Two-sided bounds for a Dirac particle in the sech well

In the continuum in three dimensions (ħ = c = 1, unit mass), the radial Dirac equations are G′ + κG/r = (1 + E − V)F and F′ − κF/r = (1 − E + V)G, with V = −1.2 sech(0.1r). Bound the lowest level above −1 for κ = −3 (3d5/2), κ = 2 (3d3/2) and κ = −4 (4f7/2). Errors are relative to the binding energy 1 − E.

Bounds are rounded outwards (lower ones down, upper ones up). Errors come from the printed numbers.

Eliminating F shows that Q = ∫[(G′ + κG/r)²/(1 + E − V) + (1 − E + V)G²] dr vanishes on an eigenfunction. Its denominator is positive for E > −1, as V ≤ 0. Completing the square with any guess y(r) for −F/G gives Q ≥ ∫(1 + y²)(L − E)G² dr, where L = V + (1 − y² + y′ − 2κy/r)/(1 + y²). So E ≥ inf L. Since Q falls as E rises, any G with Q < 0 at a trial energy under 1 puts a level below it (Talman's minimax). Averages are taken in G². From a simple start, and with coefficients from convex optimization, each step adds the term that does best and can be rounded and proved in interval arithmetic, with near ties going to the shorter formula. A few of the others, picked by rank, are compared with it, using unrounded and uncertified optima. The tables give L at a few radii, the lower bound's error, and the time to round and prove it. Errors are measured from the middle of a validated node count's interval.

Take κ = −3 (3d5/2).
1. With y = 0.26, L = V + (0.9324 + 1.56/r)/1.0676 ≥ 0.099, tightest at r ≈ 5.3.
2. Adding r/(400 + r²) removes 90% of the error. That gain would be 92% as large with r/√(400 + r²) and 32% with 1/(2 + r). The constant drops out. With y = 20.3r/(400 + r²), y′ + 6y/r = 101.5(560 + r²)/(400 + r²)² and L ≥ 0.138, tightest at r ≈ 5.8.
3. Adding r/(100 + r²) removes 72% of the error. That gain would be 97% as large with r/√(400 + r²) and 2.1% with r/(0.2 + r). With y = 25r/(400 + r²) − 1.376r/(100 + r²), y′ + 6y/r = 125(560 + r²)/(400 + r²)² − 6.88(140 + r²)/(100 + r²)² and L ≥ 0.1411, tightest at r ≈ 0 and 6.5.
4. Adding r/(20 + r) removes 79% of the error. That gain would be 98% as large with r/√(25 + r²) and 76% with e^(−0.1r). With y = 18r/(400 + r²) − 2.34r/(100 + r²) + 0.6054r/(20 + r), y′ + 6y/r = 90(560 + r²)/(400 + r²)² − 11.7(140 + r²)/(100 + r²)² + 1.2108(70 + 3r)/(20 + r)² and L ≥ 0.14207, tightest at r ≈ 4.4 and 7.6.
A node count gives 0.14232269 < E < 0.14232270.
step | L(2) | L(4.1) | L(5.6) | L(7.5) | L(10) | error | time
1 | 0.428 | 0.124 | 0.101 | 0.141 | 0.242 | 5.1% | 20 ms
2 | 0.1508 | 0.1416 | 0.1381 | 0.1431 | 0.1694 | 0.50% | 60 ms
3 | 0.1420 | 0.1424 | 0.1415 | 0.1418 | 0.1522 | 0.14% | 0.1 s
4 | 0.14613 | 0.14211 | 0.14220 | 0.14208 | 0.14406 | 0.029% | 0.2 s
G = r³ e^(−0.6r) has ⟨V⟩ ≈ −1.01198 and ⟨0.6²/(1.155 − V)⟩ ≈ 0.16665, whose sum is below −0.845, so E ≤ 0.155 (1.5%). G = r³ e^(−1.37√(r² + 144)) has ⟨V⟩ ≈ −1.022726641 and ⟨(1.37r/√(144 + r²))²/(1.142329 − V)⟩ ≈ 0.165054993, whose sum is below −0.857671, so E ≤ 0.142329 (0.00074%). The Schrödinger equation gives about 0.15134, rest mass included, which these bounds exclude even without the node count.

Take κ = 2 (3d3/2).
1. With y = −2.17/r + 0.23, y′ − 4y/r = 10.85/r² − 0.92/r and L ≥ 0.094, tightest at r ≈ 5.4.
2. Adding r/√(400 + r²) removes 97% of the error. That gain would be 99.8% as large with r/(400 + r²). The constant drops out. With y = −2.144/r + 0.8758r/√(400 + r²), y′ − 4y/r = 10.72/r² − 3.5032(300 + r²)/(400 + r²)^(3/2) and L ≥ 0.1318, tightest at r ≈ 4.9 and ∞.
3. Adding r/(20 + r) removes 85% of the error. That gain would be 54% as large with r e^(−0.5r). With y = −2.134/r + 1.09r/√(400 + r²) − 0.261r/(20 + r), y′ − 4y/r = 10.67/r² − 4.36(300 + r²)/(400 + r²)^(3/2) + 1.044(15 + r)/(20 + r)² and L ≥ 0.13295, tightest at r ≈ 3.6 and 7.0.
A node count gives 0.13314758 < E < 0.13314759.
step | L(2) | L(3.8) | L(5.5) | L(7.3) | L(10) | error | time
1 | 0.280 | 0.130 | 0.095 | 0.130 | 0.238 | 4.5% | 0.1 s
2 | 0.1327 | 0.1321 | 0.1320 | 0.1342 | 0.1438 | 0.16% | 0.2 s
3 | 0.13469 | 0.13297 | 0.13306 | 0.13297 | 0.13511 | 0.023% | 0.3 s
G = r³ e^(−0.6r) has ⟨V⟩ ≈ −1.01198 and ⟨(5/r − 0.6)²/(1.146 − V)⟩ ≈ 0.15766, whose sum is below −0.854, so E ≤ 0.146 (1.5%). G = r³ e^(−1.37√(r² + 144)) has ⟨V⟩ ≈ −1.022726641 and ⟨(5/r − 1.37r/√(144 + r²))²/(1.133153 − V)⟩ ≈ 0.155878874, whose sum is below −0.866847, so E ≤ 0.133153 (0.00062%).

Take κ = −4 (4f7/2).
1. With y = 0.3, L = V + (0.91 + 2.4/r)/1.09 ≥ 0.188, tightest at r ≈ 6.3.
2. Adding r/(400 + r²) removes 88% of the error. That gain would be 88% as large with e^(−0.1r). The constant drops out. With y = 20r/(400 + r²), y′ + 8y/r = 20(3600 + 7r²)/(400 + r²)² and L ≥ 0.223, tightest at r ≈ 6.6.
3. Adding r/√(400 + r²) removes 69% of the error. That gain would be 98% as large with r/(100 + r²). With y = 3.5r/(400 + r²) + 0.79r/√(400 + r²), y′ + 8y/r = 3.5(3600 + 7r²)/(400 + r²)² + 6.32(450 + r²)/(400 + r²)^(3/2) and L ≥ 0.2264, tightest at r ≈ 6.5.
A node count gives 0.2279060 < E < 0.2279061.
step | L(3) | L(4.9) | L(6.5) | L(8.4) | L(10) | error | time
1 | 0.421 | 0.215 | 0.189 | 0.224 | 0.277 | 5.2% | 20 ms
2 | 0.2386 | 0.2274 | 0.2230 | 0.2285 | 0.2430 | 0.64% | 70 ms
3 | 0.2308 | 0.2276 | 0.2264 | 0.2284 | 0.2331 | 0.20% | 0.1 s
G = r⁴ e^(−0.67r) has ⟨V⟩ ≈ −0.96602 and ⟨0.67²/(1.239 − V)⟩ ≈ 0.20426, whose sum is below −0.761, so E ≤ 0.239 (1.4%). G = r⁴ e^(−1.21√(r² + 100)) has ⟨V⟩ ≈ −0.97498381 and ⟨(1.21r/√(100 + r²))²/(1.227931 − V)⟩ ≈ 0.20291475, whose sum is below −0.772069, so E ≤ 0.227931 (0.0032%).

Without the node counts, the best bounds above put E(2) − E(−3) between −0.00938 and −0.00891, which fixes the sign of this spin–orbit splitting, and E(−4) − E(2) between 0.0932 and 0.0950.